Three different atoms in a one-dimensional trap

Atoms A, B and C of masses 1, 6 and 1 move on a continuous line, each in a harmonic trap with ħ = ω = 1. Pairs repel by gδ(x − x′), with g(AB) = 0, g(AC) = 3 and g(BC) = 3. E is the second level of even parity of the internal motion, without the centre of mass's ½.

Bounds are rounded outwards (lower ones down, upper ones up). Gaps come from the printed numbers.

In mass-scaled coordinates this is a plane oscillator, where a pair of reduced mass μ makes a δ line of strength γ = g√μ: 3√(1/2) = 2.1213 for AC and 3√(6/7) = 2.7775 for BC. Each ordering fills a wedge of angle φ, with cos²φ = (6/7) × (1/2)/1² = 3/7 (49.11°) for BAC, cos²φ = (6/7) × (6/7)/6² = 1/49 (81.79°) for ABC and cos²φ = (1/2) × (6/7)/1² = 3/7 (49.11°) for ACB. Free levels are 1, 3, 3, 3, 5, 5, 5, 5, …, and hard cores on all three pairs give 1 + 180°/49.11° in BAC, so 3 ≤ E ≤ 4.666.

In the free states with (2, 0), (1, 1) and (0, 2) quanta along and across AB, √π V = 2.1213 × [[17/49, 0.1000, 18/49], [0.1000, 36/49, 0.2499], [18/49, 0.2499, 41/98]] + 2.7775 × [[0.4802, 0.0939, 0.0300], [0.0939, 0.0600, −0.1938], [0.0300, −0.1938, 0.9598]] ≈ [[2.070, 0.473, 0.863], [0.473, 1.725, −0.008], [0.863, −0.008, 3.553]], with eigenvalues 1.259, 2.123 and 3.966, so first order estimates 3 + 1.259/√π = 3.710.

Weinstein weakens each line by letting it act on only n Hermite modes. With G their free resolvent, each negative eigenvalue of 1/γ + G(ε) is a level lifted above ε. One mode for each line lifts this level by less than 0.01.

Rayleigh–Ritz with polynomials in each wedge's polar coordinates gives upper bounds. Gaps are relative to the shift from 3, about 0.484.
n | trial functions | lower | upper | gap | time
1 | 7 | 3.00 | 4.43 | 295% | 50 ms
2 | 19 | 3.483 | 3.518 | 7.2% | 50 ms
4 | 61 | 3.484344 | 3.484409 | 0.013% | 60 ms
8 | 127 | 3.4843647 | 3.4843688 | 0.00085% | 0.098 s
16 | 271 | 3.4843675 | 3.4843686 | 0.00023% | 0.19 s
32 | 433 | 3.48436821 | 3.48436857 | 7.4×10⁻⁵% | 0.46 s
So 3.48436821 ≤ E ≤ 3.48436857. Eight modes give 3.000 without AC (whose trial ⟨V⟩ is 0.142) and 3.000 without BC (whose trial ⟨V⟩ is 0.051).

The same methods enclose the other low levels of this symmetry.
level | free | bounds (lower at n = 8) | all cores hard
lowest | 1 | [2.05681, 2.05737] | 1 + 180°/81.79° ≈ 3.201 in ABC
third | 3 | [3.74026, 3.74055] | 1 + 180°/49.11° ≈ 4.665 in ACB
fourth | 3 | [4.0087, 4.0099] | 3 + 180°/81.79° ≈ 5.201 in ABC
fifth | 5 | [5.024334, 5.024335] | 1 + 360°/81.79° ≈ 5.402 in ABC
sixth | 5 | [5.445663, 5.445679] | 3 + 180°/49.11° ≈ 6.665 in BAC

Scaling all couplings:
g(AC), g(BC) | lower at n = 16 | upper
0.3, 0.3 | 3.0732628 | 3.0732633
1.5, 1.5 | 3.3362311 | 3.3362351
6, 6 | 3.5970172 | 3.5970178
30, 30 | 3.7160004 | 3.7160010